Bounds on the spin states of a triangle of two-orbital ions with eight electrons

The cluster has six orbitals and eight electrons, with model parameters in eV:
- ions A, B and C: orbitals a and b at ε = 0, with a raised by 1; U = 4, J = 0.8
Each atom has Σ εᵢnᵢ + U Σ nᵢ↑nᵢ↓, plus Kanamori's (U − 5J/2)nᵢnⱼ − 2J Sᵢ·Sⱼ + J(c†ᵢ↑c†ᵢ↓cⱼ↓cⱼ↑ + h.c.) for each pair of its orbitals. The hopping −t Σσ (c†ᵢσ cⱼσ + h.c.) has t = 0.6 for A(a)–B(a), B(a)–C(a) and A(a)–C(a); t = 0.15 for A(b)–B(b), B(b)–C(b) and A(b)–C(b).

E(S) is this finite model's lowest energy with total spin S, measured from 20.6 eV, the rounded minimum without hopping. Which spin is lowest, and how much of the Hilbert space does a proof need?

Bounds are rounded outwards (lower ones down, upper ones up, after a tiny safety margin that can shift even round values). Unless stated otherwise, differences and percentages come from the printed numbers.

Write n(s) for an atom with n electrons and spin s. The atomic multiplets used below are
- A, B and C: 1(1/2) at 0 and 1; 2(1) at 2.6; 2(0) at 3.719, 4.2 and 6.281; 3(1/2) at 9 and 10; 4(0) at 18

Sort the states of spin S into classes by the multiplet on each atom, merging classes that differ by a symmetry of the bond pattern. If a state's parts have lengths xₖ, then ⟨H⟩ ≥ Σ fₖxₖ² − 2Σ τₖₗxₖxₗ, where fₖ is class k's atomic energy and τₖₗ, for l < k, is the norm of the hopping between two classes. So this comparison matrix's lowest eigenvalue bounds E(S) from below. H also conserves the parity of the electron count in each of {A(a), B(a), C(a)} and {A(b), B(b), C(b)}, so each parity sector can have its own matrix, and E(S) is at least the least of their bounds. Numerically a lowest state lies in (odd, odd) for S = 0 and 1 and (even, even) for S = 2. There the matrix has 10 classes for S = 0, 10 classes for S = 1 and two classes for S = 2. Hopping within a class lowers f by the amount shown.

class | A B C | f | τ to earlier rows, S = 0 | τ to earlier rows, S = 1 | τ to earlier rows, S = 2 | x² at the bound, S = 1 | true weight
1 | 3(1/2) 3(1/2) 2(1) | 0 | 0.150 within | 0.150 within | no such state | 0.704 | 0.820
2 | 3(1/2) 3(1/2) 2(1) | 1 | no such state | no such state | 0.750 within | – | –
3 | 3(1/2) 3(1/2) 2(0) | 1.6 | 0.225 to 1, 0.150 within | 0.212 to 1, 0.0750 within | no such state | 0.035 | <10⁻⁵
4 | 3(1/2) 3(1/2) 2(1) | 2 | 0.600 within | 0.600 within | no such state | 0.002 | 0.00009
5 | 3(1/2) 3(1/2) 2(0) | 2.119 | 0.981 to 1, 0.566 to 3, 0.0860 to 4, 0.551 within | 0.801 to 1, 0.566 to 3, 0.0702 to 4, 0.551 within | no such state | 0.145 | 0.096
6 | 4(0) 2(1) 2(1) | 2.6 | no such state | no such state | 1.06 to 2 | – | –
7 | 3(1/2) 3(1/2) 2(0) | 3.6 | 0.900 to 4, 0.0497 to 5, 0.600 within | 0.849 to 4, 0.0497 to 5, 0.300 within | no such state | 0.0002 | <10⁻⁵
8 | 4(0) 2(1) 2(0) | 3.719 | no such state | 1.13 to 1, 0.0993 to 4, 0.750 to 5 | no such state | 0.078 | 0.077
9 | 3(1/2) 3(1/2) 2(0) | 4.681 | 0.344 to 1, 0.199 to 3, 0.245 to 4, 0.215 to 5, 0.142 to 7, 0.199 within | 0.281 to 1, 0.199 to 3, 0.200 to 4, 0.215 to 5, 0.142 to 7, 0.199 within | no such state | 0.006 | 0.002
10 | 4(0) 2(0) 2(0) | 5.319 | 1.13 to 3, 0.750 to 5, 0.0993 to 7 | no such state | no such state | – | –
11 | 4(0) 2(1) 2(0) | 6.281 | no such state | 0.397 to 1, 0.283 to 4, 0.750 to 9 | no such state | 0.004 | 0.003
12 | 4(0) 3(1/2) 1(1/2) | 6.4 | 1.04 to 1, 0.600 to 3, 0.142 to 5, 0.0497 to 9, 0.708 to 10, 0.600 within | 0.849 to 1, 0.600 to 3, 0.142 to 5, 0.708 to 8, 0.0497 to 9, 0.248 to 11, 0.600 within | no such state | 0.025 | 0.002
13 | 4(0) 2(0) 2(0) | 7.881 | 0.397 to 3, 0.283 to 7, 0.750 to 9, 0.248 to 12 | no such state | no such state | – | –
14 | 4(0) 3(1/2) 1(1/2) | 8.4 | 0.260 to 4, 0.199 to 5, 0.150 to 7, 0.566 to 9, 0.248 to 10, 0.708 to 13, 0.150 within | 0.212 to 4, 0.199 to 5, 0.150 to 7, 0.248 to 8, 0.566 to 9, 0.708 to 11, 0.150 within | no such state | 0.0007 | <10⁻⁵

With their entries unrounded, the matrices' lowest eigenvalues are at least −1.003, −1.152 and −0.158. Next, keep all states below a cut in f. Alone they give an upper bound. Keeping their coupling to the rest, whose own block is replaced by floors from its comparison matrix, gives a lower bound. For S = 1 the cuts keep 6, 45, 75 and 105 of 105 states. The last row is a verified diagonalization, and the others took 0.3 s in all.

method | E(0) | E(1) | E(2)
classes by charge alone | ≥ −1.543 | ≥ −1.224 | ≥ −0.512
classes by multiplet | ≥ −1.003 | ≥ −1.152 | ≥ −0.158
classes by multiplet and parity | ≥ −1.003 | ≥ −1.152 | ≥ −0.158
cut at 1 eV | [−1.003, −0.149] | [−1.152, −0.149] | [−0.158, −0.149]
cut at 3 eV | [−0.662, −0.457] | [−0.829, −0.352] | [−0.158, −0.157]
cut at 6 eV | [−0.651, −0.475] | [−0.764, −0.717] | [−0.158, −0.157]
cut at 10 eV | [−0.651, −0.650] | [−0.757, −0.756] | [−0.158, −0.157]
all states | [−0.6502, −0.6501] | [−0.7567, −0.7566] | [−0.1580, −0.1579]

For S = 1 the multiplet bound in the sector shown misses the last row's upper end by 0.3954 eV, or 52% of |E(1)|, which measures the gain from hopping. Making the true state's couplings between classes all negative accounts for 13% of the unrounded slack; that part is interference around loops of classes. The ground state is a triplet, and the singlet is 106.4 to 106.6 meV higher. Given its upper bound, the rows down to the cut at 3 eV already exclude the other spins shown.

With every hopping scaled, the bound by multiplet and parity and a numerical eigenvector give these brackets.

factor | E(0) | E(1) | E(2) | width/|E(1)|
0.25 | [−0.0839, −0.0757] | [−0.096, −0.075] | [−0.03751, −0.03749] | 28%
0.5 | [−0.275, −0.218] | [−0.324, −0.230] | [−0.07501, −0.07499] | 41%
1.5 | [−2.063, −1.533] | [−2.272, −1.481] | [−0.85718, −0.85717] | 53%
2 | [−3.385, −2.621] | [−3.550, −2.308] | [−1.57727, −1.57726] | 54%